Closing an energy window from both sides: 8 electrons in 7 orbitals of the triplet [CH]=C1[C]=N1 with its C1–C2 bond stretched to 2.25 Å

The triplet C₃HN (SMILES [CH]=C1[C]=N1, with its heavy atoms numbered from the left), with its C1–C2 bond stretched from 1.31 to 2.25 Å. Bond lengths in Å: C2–C3 1.47; C3–N 1.33; C2–N 1.35. We keep 8 electrons in 7 delocalized ROHF/6-31G orbitals of the triplet, named by their main parts, and freeze the other 18. Filled in the mean field: 1 = σ(C2–C3) − sp(N), 2 = σ(C2–C3) + sp(N), 3 = π(C2–C3–N). Half filled: 4 = sp(C1), 5 = p(C1). Empty: 6 = π*(C2–N), 7 = σ*(C2–C3).

H = Σ h_pq E_pq + ½ Σ (pq|rs)(E_pq E_rs − δ_qr E_ps), where E_pq = a_p†a_q + b_p†b_q, and a and b annihilate up and down electrons. Our bounds are for this finite model, defined by these rounded integrals, with h_pq = h_qp, (pq|rs) = (qp|rs) = (rs|pq) and all others zero. Repulsion integrals under 10 were replaced by their mean field. All energies are in millihartree.
h11 = −3238, h22 = −3037, h33 = −2986, h44 = −2135, h55 = −1969, h66 = −2725, h77 = −2278, h12 = 68, h14 = −21, h17 = −81, h24 = −37, h27 = −52, h35 = 20, h36 = 90, h47 = −5, h56 = −71
(11|11) = 536, (11|22) = 451, (11|33) = 427, (11|44) = 199, (11|55) = 177, (11|66) = 452, (11|77) = 518, (22|22) = 556, (22|33) = 427, (22|44) = 179, (22|55) = 161, (22|66) = 423, (22|77) = 364, (33|33) = 455, (33|44) = 186, (33|55) = 168, (33|66) = 446, (33|77) = 403, (44|44) = 572, (44|55) = 505, (44|66) = 226, (44|77) = 205, (55|55) = 591, (55|66) = 204, (55|77) = 180, (66|66) = 526, (66|77) = 426, (77|77) = 596
(12|12) = 171, (13|13) = 28, (16|16) = 37, (17|17) = 105, (23|23) = 36, (26|26) = 31, (27|27) = 38, (36|36) = 120, (37|37) = 11, (45|45) = 47, (67|67) = 18
(11|12) = 56, (11|14) = 21, (11|17) = 22, (11|24) = 22, (11|27) = 18, (11|36) = 13, (11|47) = −15, (11|56) = 14, (22|12) = −116, (22|17) = 17, (22|24) = 28, (22|35) = −11, (22|36) = −79, (22|56) = 16, (33|12) = −29, (33|14) = 10, (33|24) = 20, (33|35) = −10, (33|36) = −42, (33|56) = 16, (44|12) = 26, (44|14) = −16, (44|17) = 24, (44|24) = −31, (44|27) = 17, (44|36) = 34, (44|47) = 31, (44|56) = −23, (55|12) = 24, (55|14) = −15, (55|17) = 22, (55|24) = −28, (55|27) = 15, (55|35) = 11, (55|36) = 31, (55|47) = 26, (55|56) = −31, (66|12) = 12, (66|17) = 70, (66|24) = 11, (66|27) = 43, (66|36) = 35, (66|56) = 17, (77|12) = 123, (77|14) = 31, (77|17) = −18, (77|24) = 19, (77|36) = 46, (77|47) = −24, (77|56) = 12
(12|14) = 14, (12|17) = 17, (12|24) = −10, (12|27) = 22, (12|36) = 100, (13|26) = 25, (13|67) = 13, (14|17) = −11, (16|23) = 30, (16|37) = 10, (16|67) = 19, (17|27) = 60, (17|36) = 47, (17|47) = 19, (23|26) = −19, (24|36) = −11, (26|67) = 10, (27|36) = 34, (27|47) = 11

We want a narrow window on the energy E of the lowest triplet. Is the lower bound or the trial state more at fault? The variational 2-RDM (two-electron reduced density matrix) lower bound, or bootstrap, is a semidefinite program. Its unknowns are the one- and two-body moments (expectation values), and it minimizes ⟨H⟩ under conditions that the true state meets. The moments that it finds, the minimizer, need not be those of any state. They can be taken real, and averaged over spin rotations and the changes of orbitals' signs that leave H unchanged. For an open shell, averaging over rotations makes the program smaller but the bound weaker. We start with the sum rules ⟨N⟩ = 8, ⟨E_pq N⟩ = 8⟨E_pq⟩ and ⟨S²⟩ = 2, and with ⟨O†O⟩ ≥ 0 for every O that removes two electrons (the P condition), adds two (Q) or moves one (G). At each step we try further conditions, going on to larger ones, up to a limit, if none gains much. We shortlist them by their results, and from that list keep the cheapest that gains at least three quarters as much as the best. We then try some larger trial states, and take the smallest that would gain more than that condition did. As if full CI were out of reach, we allow at most 499 coefficients.

For orbital 1, say, α1 = a1†a1, β1 = b1†b1, α1′ = 1 − α1, n1 = E11, m1 = 2 − n1, q1 = n1 − 1, S1 is its spin, and z1, s1 and d1 project on zero, single and double occupation. A configuration lists the number of electrons in each orbital. The upper bound comes from a cheap configuration-interaction (CI) trial state, here CI in the configurations 2221100, 2201120, 0221102, 1211111, 1121102 and 2111111, at −13763.963. Its main configurations, with their weights rounded down, are 2221100 97.3%, 2201120 1.7%, 0221102 0.33%, 1211111 0.23%, 1121102 0.19%, 2111111 0.17%. We start from the minimizer's likeliest configuration, and add others, now and later, in order of their gains in perturbation theory. Numbers are computed in floating point unless they are called proved. Proved bounds are rounded outwards. Unproved energies and gains can be off by 1 in their last digit, as we round them so that they add up. Working uses the printed numbers, an expectation value given without working uses the unrounded moments, and a 0 may be a small number rounded.

Step 1. P, Q and G give −13773.344, which leaves a gap of 9.381. We show a few of the moments, rounded, in units of 10⁻⁴. We mostly pick ones that differ a lot from the trial state's, or that a test below depends on.
moment | meaning | trial state | minimizer
d6 | π*(C2–N) doubly occupied | 173 | 250
z3 | π(C2–C3–N) empty | 173 | 227
S3·S5 | spin correlation of π(C2–C3–N) and p(C1) | 0 | 105
S3·S6 | spin correlation of π(C2–C3–N) and π*(C2–N) | −27 | −50
S5·S6 | spin correlation of p(C1) and π*(C2–N) | 0 | −73
E61² | a pair from orbital 1 to π*(C2–N) | 0 | −720
E63² | a pair from π(C2–C3–N) to π*(C2–N) | −2595 | −2952
Against the trial state, the minimizer changes the terms of H that move no electrons by +17.11. Among the others, it saves most on moving a pair from π(C2–C3–N) to π*(C2–N) (−4.29), then a pair from orbital 1 to π*(C2–N) (−2.66), then an electron from orbital 1 to orbital 2 (−2.45).

Erdahl's T1 condition is ⟨O†O + OO†⟩ ≥ 0 for any sum O of products of three annihilators. The three-body terms cancel. T2 is like T1, but for products of a creator followed by two annihilators. The negative eigenvalues of the whole T1 matrix, over spin orbitals, add up to −2064 in those units, with most weight on products of the orbitals 356 (9%), 346 (6%), 137 (6%) and 167 (6%). Those of T2 add up to −8650, led by 5†36 (3%), 3†35 (3%), 6†36 (3%) and 4†36 (2%).

To find the numbered tests, we scan thousands of simple inequalities at the minimizer, and pick a few that it breaks, favouring short ones with a large estimated gain.

(1) W = S3·S6 − S1·S6 vanishes unless π*(C2–N) has an unpaired electron. If only orbital 3 has one too, W ≥ −¾, and if only 1 has, W ≥ −¼. If both have, W is 0 in the quartet and ±½√3 in the doublets. So, rounding down, W ≥ −⅞ s6.
⟨⅞ s6 + S3·S6 − S1·S6⟩ = ⅞(62) + (−50) − 18 = −13.75, which is impossible. The trial state gives 3.3. Mixing in 13.75/17.05 ≈ 81% of the trial state would repair it, so alone it can close at most that much of the gap.

(2) The spin of p(C1) can couple to π(C2–C3–N) only while that holds one electron, and S3·S5 is −¾ in a singlet and ¼ in a triplet. So S3·S5 ≤ ¼ s3.
⟨¼ s3 − S3·S5⟩ = ¼(88) − 105 = −83, which is impossible. The trial state gives 10.4.

Braces limit O to some orbitals. Three sets in braces give the orbitals for each of O's three factors. Doublet or quartet limits O to that spin. We can ask that a few orbitals have a positive reduced density matrix, with only the electron numbers and spins that the other orbitals can complete. Its higher moments are new unknowns, shared with any other condition on those orbitals.
A condition's cost is its number of Lagrange multipliers: one for an equation or inequality, and r(r + 1)/2 for each spin block with r rows, which makes 3724 for P, Q and G. Its least eigenvalue is that of its matrix at the current minimizer, in the moments' units, with a row for each distinct product of operators. Its gain is the rise in the bound when we add it and solve again. A density matrix has a row for each allowed state. Higher moments are chosen to make the least eigenvalue as large as possible, even where kept conditions share them.
To search for good orbitals for a type of condition, we estimate the gains of many choices, solve with up to three of the most promising, and list the best. Other candidates may just take the orbitals of a numbered test. In all we solve with 12 conditions, and list 7.
condition | cost | least eigenvalue | gain
(2) alone | 1 | – | 0.044
(1) alone | 1 | – | 0.082
density matrix of {3,5} | 15 | −42 | 0.078
T2 on {3,5} | 39 | −100 | 0.053
T2 on {4,6,7}†{3}{6,7} | 99 | −66 | 0.188
doublet T2 on {3,5,6}†{4}{1,4,7} | 120 | −47 | 0.221
quartet T2 on {1,2,6,7}†{3,7}{1,2,6,7} | 406 | −26 | 0.816
We keep quartet T2 on {1,2,6,7}†{3,7}{1,2,6,7}, and the gap falls to 8.565.

We can also lower the upper bound. The trial state has 24 coefficients, one for each spin-adapted configuration, and we try some with more.
trial state | coefficients | fall in energy
the same CI with 2021102 and 0221120 added | 26 | 1.875
the same CI with 2021102, 0221120, 2211110 and 2021120 added | 30 | 3.212
the same CI with 2021102, 0221120, 2211110, 2021120, 1201121, 1220102, 2101121 and 0201122 added | 38 | 4.163
CI with a fixed number of electrons in each group of orbitals (2 in {1,7}, 3 in {2,5}, 2 in {3,6}, 1 in {4}) | 50 | −5.169
We move to the same CI with 2021102 and 0221120 added, at −13765.838, and the gap falls to 6.690.

Step 2.
moment | meaning | trial state | minimizer
d6 | π*(C2–N) doubly occupied | 177 | 246
S3·S4 | spin correlation of π(C2–C3–N) and sp(C1) | 0 | 59
S3·S5 | spin correlation of π(C2–C3–N) and p(C1) | 0 | 117
S5·S6 | spin correlation of p(C1) and π*(C2–N) | 0 | −138
E63² | a pair from π(C2–C3–N) to π*(C2–N) | −2571 | −2942

The negative eigenvalues of T1 add up to −1810, led by 356 (13%), 346 (7%), 167 (6%) and 137 (5%). Those of T2 add up to −7420, led by 6†56 (4%), 5†36 (4%), 3†35 (4%) and 4†36 (3%).

(3) While π(C2–C3–N) holds one electron, the other orbitals have spin ½ or 3/2, to make 1 in all. Then S3·S = ½(S² + S3² − (S − S3)²) is 1 or −½. So S3·S ≤ s3.
⟨S3·S⟩ = ⟨¾ s3 + S1·S3 + S2·S3 + S3·S4 + S3·S5 + S3·S6 + S3·S7⟩ = ¾(91) + (−9) + 2 + 59 + 117 + (−45) + 12 ≈ 204
⟨s3 − S3·S⟩ = 91 − 204 = −113, which is impossible. The trial state gives 41. So alone it can close at most 113/154 ≈ 73% of the gap.

(4) The spin of π*(C2–N) can't pair fully with π(C2–C3–N) and p(C1) at once. They have spin j ≤ 1, and its product with a spin ½ is at least −(j + 1)/2. So S6·(S3 + S5) ≥ −s6.
⟨s6 + S3·S6 + S5·S6⟩ = 72 + (−45) + (−138) = −111, which is impossible. The trial state gives 14.

T2′ extends T2 by letting each of its two squares add its own single annihilators, on any of the same orbitals, to O.
We solve with 23 conditions, and list 9. From a long list like this one we also drop some at random, but never the best of all.
condition | cost | least eigenvalue | gain
(4) alone | 1 | – | 0.027
(3) alone | 1 | – | 0.053
(3) for every choice of orbitals | 7 | – | 0.057
(4) for every choice of orbitals | 105 | – | 0.035
doublet T2 on {3,5,6}†{4}{1,4,7} | 120 | −27 | 0.135
quartet T2 on {1,2,3,5,6,7}†{1,4,7}{2,4,7} | 666 | −25 | 0.284
T1 on {1,2,3,6,7} | 875 | −19 | 0.768
density matrix of {3,4,5,6} | 878 | −3.2 | 0.447
T2′ on {1,4,5,7}†{3,4}{3,4,5,6} | 2040 | −109 | 0.428
We keep T1 on {1,2,3,6,7}, and the gap falls to 5.922.

trial state | coefficients | fall in energy
the same CI with 2211110 and 2021120 added | 30 | 1.337
the same CI with 2211110, 2021120, 1201121, 1220102, 2101121, 0201122, 2112110 and 1101122 added | 44 | 2.689
CI with at most two singly occupied orbitals | 210 | −9.481
multireference CISD (up to two electrons moved from 2221100 or 2201120) | 285 | 3.355
We move to the same CI with 2211110 and 2021120 added, at −13767.175, and the gap falls to 4.585.

Step 3.
moment | meaning | trial state | minimizer
m3n6 | holes in π(C2–C3–N) times electrons in π*(C2–N) | 781 | 976
S3·S4 | spin correlation of π(C2–C3–N) and sp(C1) | 0 | 85
S3·S5 | spin correlation of π(C2–C3–N) and p(C1) | 0 | 112
S5·S6 | spin correlation of p(C1) and π*(C2–N) | 0 | −139
E63² | a pair from π(C2–C3–N) to π*(C2–N) | −2640 | −2914
Against the trial state, the minimizer changes the terms of H that move no electrons by +11.24. Among the others, it saves most on moving a pair from π(C2–C3–N) to π*(C2–N) (−3.29), then an electron from p(C1) to π*(C2–N) (−1.28), then an electron from orbital 1 to σ*(C2–C3) (−1.09).

The negative eigenvalues of T1 add up to −1445, led by 356 (14%), 346 (11%), 157 (5%) and 137 (5%). Those of T2 add up to −5607, led by 6†56 (5%), 5†36 (5%), 3†35 (5%) and 3†34 (3%).

(5) The spin of sp(C1) can couple to π(C2–C3–N) only while that holds one electron. So S3·S4 ≤ ¼ s3.
⟨¼ s3 − S3·S4⟩ = ¼(82) − 85 = −64.5, which is impossible. The trial state gives 15.4.

(6) An odd number of electrons in π(C2–C3–N), p(C1) and π*(C2–N) leaves a net spin. With Y = m3 − q5 − n6 and T = S3 − S5 − S6, Y + 2Tz is odd, so its square is at least 1, and averaging over rotations gives 3Y² + 4T² ≥ 3.
⟨Y²⟩ = ⟨1 + m3 + n6 + 2 z3 − s5 + 2 d6 − 2 m3q5 − 2 m3n6 + 2 q5n6⟩ = 10000 + 530 + 553 + 2(224) − 9983 + 2(238) − 2(27) − 2(976) + 2(19) = 56
⟨T²⟩ = ⟨¾ s3 + ¾ s5 + ¾ s6 − 2 S3·S5 − 2 S3·S6 + 2 S5·S6⟩ = ¾(82) + ¾(9983) + ¾(78) − 2(112) − 2(−52) + 2(−139) ≈ 7209
⟨3Y² + 4T² − 3⟩ = 3(56) + 4(7209) − 30000 = −996, which is impossible. The trial state gives 837.

We solve with 13 conditions, and list 7.
condition | cost | least eigenvalue | gain
(5) for every choice of orbitals | 42 | – | 0.135
density matrix of {4,5,6} | 104 | −4.9 | 0.279
(6) for every choice of orbitals | 105 | – | 0.062
T1 on {3,4,5,6} | 220 | −102 | 0.420
doublet T2 on {1,2,3,4,7}†{3,5}{5,6} | 630 | −114 | 0.400
density matrix of {3,4,5,6} | 878 | −3.1 | 0.546
T2 on {3,4,5,6} | 2380 | −122 | 0.432
We keep T1 on {3,4,5,6}, and the gap falls to 4.165.

trial state | coefficients | fall in energy
the same CI with 1220102, 1201121, 0201122, 2112110, 2101121, 1101122, 1221101 and 0222101 added | 48 | 1.589
multireference CISD (up to two electrons moved from 2221100 or 2201120) | 285 | 2.018
multireference CISD (up to two electrons moved from 2221100, 2201120 or 0221102) | 380 | 2.102
CISDT (up to three electrons moved from 2221100) | 435 | 1.597
We move to the same CI with 1220102, 1201121, 0201122, 2112110, 2101121, 1101122, 1221101 and 0222101 added, at −13768.764, and the gap falls to 2.576.

Step 4.
moment | meaning | trial state | minimizer
S1·S5 | spin correlation of orbital 1 and p(C1) | 0 | 31
S2·S4 | spin correlation of orbital 2 and sp(C1) | 0 | −33
S5·S7 | spin correlation of p(C1) and σ*(C2–C3) | 0 | 39
E21 | an electron from orbital 1 to orbital 2 | −80 | −91
E63² | a pair from π(C2–C3–N) to π*(C2–N) | −2758 | −2847

The negative eigenvalues of T1 add up to −886, led by 137 (9%), 157 (8%), 167 (7%) and 147 (5%). Those of T2 add up to −3413, led by 6†17 (3%), 6†36 (3%), 7†57 (2%) and 5†17 (2%).

(7) This tests the amplitude for moving an electron from orbital 1 to orbital 2 with the T1 operators u = a1b5a7 and v = a2b5a7, writing (u,v) for ⟨u†v + vu†⟩.
(u,u) = ⟨α1β5α7 + α1′β5′α7′⟩ = ⟨¼ m1 + ¼ n7 − ¼ m1q5 − ¼ m1n7 + ¼ q5n7 − ⅓ S1·S5 + ⅓ S1·S7 − ⅓ S5·S7⟩ = ¼(154) + ¼(216) − ¼(13) − ¼(256) + ¼(17) − ⅓(31) + ⅓(−21) − ⅓(39) ≈ −0.8, which is already impossible
(v,v) = ⟨α2β5α7 + α2′β5′α7′⟩ = ⟨¼ m2 + ¼ n7 − ¼ m2q5 − ¼ m2n7 + ¼ q5n7 − ⅓ S2·S5 + ⅓ S2·S7 − ⅓ S5·S7⟩ = ¼(98) + ¼(216) − ¼(7) − ¼(134) + ¼(17) − ⅓(9) + ⅓(−17) − ⅓(39) ≈ 25.8
(u,v) = ⟨−a2†a1 + a2†a1β5 + a2†a1α7⟩ = ⟨−⅙ E21 + ⅓ E21q5 + ⅙ E21n7 + ⅙ E51E25 − ⅙ E71E27⟩ = −⅙(−91) + ⅓(−7) + ⅙(−158) + ⅙(20) − ⅙(119) = −30
For O = 3u + 2v, (O,O) = 9(−0.8) + 4(25.8) + 12(−30) = −264, which is impossible. The trial state gives 68. So alone it can close at most 264/332 ≈ 80% of the gap.

We solve with 11 conditions, and list 6.
condition | cost | least eigenvalue | gain
(7) alone | 1 | – | 0.066
T2 on {1,4,7} | 423 | −15 | 0.063
density matrix of {1,2,4,7} | 878 | −0.64 | 0.501
density matrix of {3,4,5,6} | 878 | −0.23 | 0.126
doublet T2 on {3,5,6}†{1,2,4}{2,4,7} | 903 | −61 | 0.353
T2 on {1,3,4,5,6}†{1,2,4}{2,4,7} | 2950 | −61 | 0.399
We keep the density matrix of {1,2,4,7}, and the gap falls to 2.075.

trial state | coefficients | fall in energy
the same CI with 2120102, 2001122, 2201210, 2121101, 1111112, 2201102, 0211112 and 1222100 added | 68 | 0.395
CISD (up to two electrons moved from 2221100) | 183 | −0.625
multireference CISD (up to two electrons moved from 2221100 or 2201120) | 285 | 0.429
CISDT (up to three electrons moved from 2221100) | 435 | 0.008
The condition gained more, so the trial state stays.

Step 5.
moment | meaning | trial state | minimizer
S1·S5 | spin correlation of orbital 1 and p(C1) | 0 | 22
S4·S6 | spin correlation of sp(C1) and π*(C2–N) | 0 | −24
S5·S7 | spin correlation of p(C1) and σ*(C2–C3) | 0 | 25
E63² | a pair from π(C2–C3–N) to π*(C2–N) | −2758 | −2851
E61E73 | electrons from orbital 1 to π*(C2–N) and from π(C2–C3–N) to σ*(C2–C3) | 113 | 17
Against the trial state, the minimizer changes the terms of H that move no electrons by +5.29. Among the others, it saves most on moving a pair from π(C2–C3–N) to π*(C2–N) (−1.11), then two electrons from orbital 1 and π(C2–C3–N) to π*(C2–N) and σ*(C2–C3) (−0.66), then an electron from p(C1) to π*(C2–N) (−0.63).

The negative eigenvalues of T1 add up to −610, led by 137 (10%), 157 (8%), 167 (8%) and 455 (5%). Those of T2 add up to −2485, led by 6†36 (3%), 4†36 (3%), 5†17 (3%) and 6†17 (3%).

(8) An odd number of electrons in orbitals 1, 2, 5 and 7 leaves a net spin. With Y = m1 + m2 + q5 − n7 and T = S1 + S2 − S5 + S7, Y + 2Tz is odd, so 3Y² + 4T² ≥ 3.
⟨Y²⟩ = ⟨1 + m1 + m2 + n7 + 2 z1 + 2 z2 − s5 + 2 d7 + 2 m1m2 + 2 m1q5 − 2 m1n7 + 2 m2q5 − 2 m2n7 − 2 q5n7⟩ = 10000 + 150 + 91 + 208 + 2(45) + 2(14) − 9983 + 2(74) + 2(33) + 2(−1) − 2(243) + 2(−5) − 2(115) − 2(6) = 58
⟨T²⟩ = ⟨¾ s1 + ¾ s2 + ¾ s5 + ¾ s7 + 2 S1·S2 − 2 S1·S5 + 2 S1·S7 − 2 S2·S5 + 2 S2·S7 − 2 S5·S7⟩ = ¾(61) + ¾(63) + ¾(9983) + ¾(61) + 2(−21) − 2(22) + 2(−20) − 2(9) + 2(−18) − 2(25) = 7396
⟨3Y² + 4T² − 3⟩ = 3(58) + 4(7396) − 30000 = −242, which is impossible. The trial state gives 177. So alone it can close at most 242/419 ≈ 58% of the gap.

We solve with 15 conditions, and list 9.
condition | cost | least eigenvalue | gain
(8) alone | 1 | – | 0.022
density matrix of {1,2,5,7} | 878 | −0.85 | 0.066
density matrix of {1,4,5,6} | 878 | −0.55 | 0.186
T2 on {1,2,5,7} | 2380 | −31 | 0.049
doublet T2 on {4,5,6}†{3,6,7}{1,2,4,5} | 2628 | −48 | 0.139
T2 on {1,3,4,5,6}†{1,2,4}{2,4,7} | 2950 | −54 | 0.223
T2 on {1,3,4,5,6,7}†{1,4,5}{4,5,7} | 4236 | −31 | 0.125
all of T1 | 6958 | −46 | 0.688
T2 on {1,2,3,4,5,6,7}†{5,7}{1,2,3,4} | 7924 | −47 | 0.212
We keep all of T1, and the gap falls to 1.387.

trial state | coefficients | fall in energy
the same CI with 2120102, 2001122, 2201210 and 2121101 added | 54 | 0.275
multireference CISD (up to two electrons moved from 2221100 or 2201120) | 285 | 0.429
multireference CISD (up to two electrons moved from 2221100, 2201120 or 0221102) | 380 | 0.513
CISDT (up to three electrons moved from 2221100) | 435 | 0.008
The condition gained more, so the trial state stays.

Step 6.
moment | meaning | trial state | minimizer
m3 | holes in π(C2–C3–N) | 463 | 494
n6 | electrons in π*(C2–N) | 484 | 517
S5·S6 | spin correlation of p(C1) and π*(C2–N) | 0 | −8
E63² | a pair from π(C2–C3–N) to π*(C2–N) | −2758 | −2832
E71E63 | electrons from orbital 1 to σ*(C2–C3) and from π(C2–C3–N) to π*(C2–N) | −939 | −994

The whole T1 matrix has hardly any negative part. The negative eigenvalues of T2 add up to −284, led by 6†36 (10%), 3†36 (6%), 1†17 (5%) and 7†17 (3%).

We solve with 8 conditions, and list 7.
condition | cost | least eigenvalue | gain
density matrix of {3,4,5,6} | 878 | −0.08 | 0.052
density matrices of {3,4,5,6} and {3,5,6,7} | 1756 | −0.08 | 0.071
T2 on {1,3,4,5,6}†{1,2,4}{2,4,7} | 2950 | 0.36 | 0.000
quartet T2 on {1,2,3,4,6,7}†{1,3,4,5,6,7}{2,3,4,5,6,7} | 8001 | −2.2 | 0.094
T2 on {1,2,3,4,5,6,7}†{3,6,7}{1,2,3,6} | 11886 | −14 | 0.220
doublet T2 on {1,2,3,6,7}†{1,2,3,6,7}{1,3,4,6,7} | 14535 | −12 | 0.263
T2′ on {1,2,3,4,6,7}†{1,2,3,4,6}{1,2,3,6,7} | 27531 | −21 | 0.468
The last addition has cut the gain of T2 on {1,3,4,5,6}†{1,2,4}{2,4,7} from 0.223 to 0.000. We keep T2′ on {1,2,3,4,6,7}†{1,2,3,4,6}{1,2,3,6,7}, and the gap falls to 0.919.

trial state | coefficients | fall in energy
the same CI with 2120102 and 2001122 added | 50 | 0.182
the same CI with 2120102, 2001122, 2201210 and 2121101 added | 54 | 0.275
multireference CISD (up to two electrons moved from 2221100, 2201120 or 0221102) | 380 | 0.513
CISDT (up to three electrons moved from 2221100) | 435 | 0.008
We move to multireference CISD (up to two electrons moved from 2221100, 2201120 or 0221102), at −13769.277, and the gap falls to 0.406.

We stop here, at our limit of six steps.

These six additions cost 36868. Leaving out each addition in turn would lose 0.000, 0.000, 0.000, 0.006, 0.133 and 0.468. So T1 on {1,2,3,6,7}, for one, could now be dropped. For comparison, with the last trial state, P, Q and G would leave 0.971 with all of T1 at a cost of 6958, or 0.140 with all of T2′ at a cost of 74781.

For the member of the multiplet with Sz = S, which S₊ annihilates, instead of the average over rotations, P, Q and G alone would cost 10675 and leave an energy gap of 2.273.

For the conditions that we kept, the Lagrange multipliers write H as a constant plus terms with nonnegative expectation values (a sum-of-squares certificate, too long to print). Rounding them and the trial state, checking in exact arithmetic and rounding the result outwards proves −13769.683 ≤ E ≤ −13769.276.
Evaluating the certificate in the trial state shows where the remaining gap is, rounded so as to add up: 0.003 in P, 0.034 in Q, 0.128 in G, 0.007 in the density matrix of {1,2,4,7}, 0.109 in all of T1 and 0.125 in T2′ on {1,2,3,4,6,7}†{1,2,3,4,6}{1,2,3,6,7}. The other conditions have under 0.001 each. Full CI, which is affordable here, gives −13769.310, so 0.033 of the gap is the trial state's own error.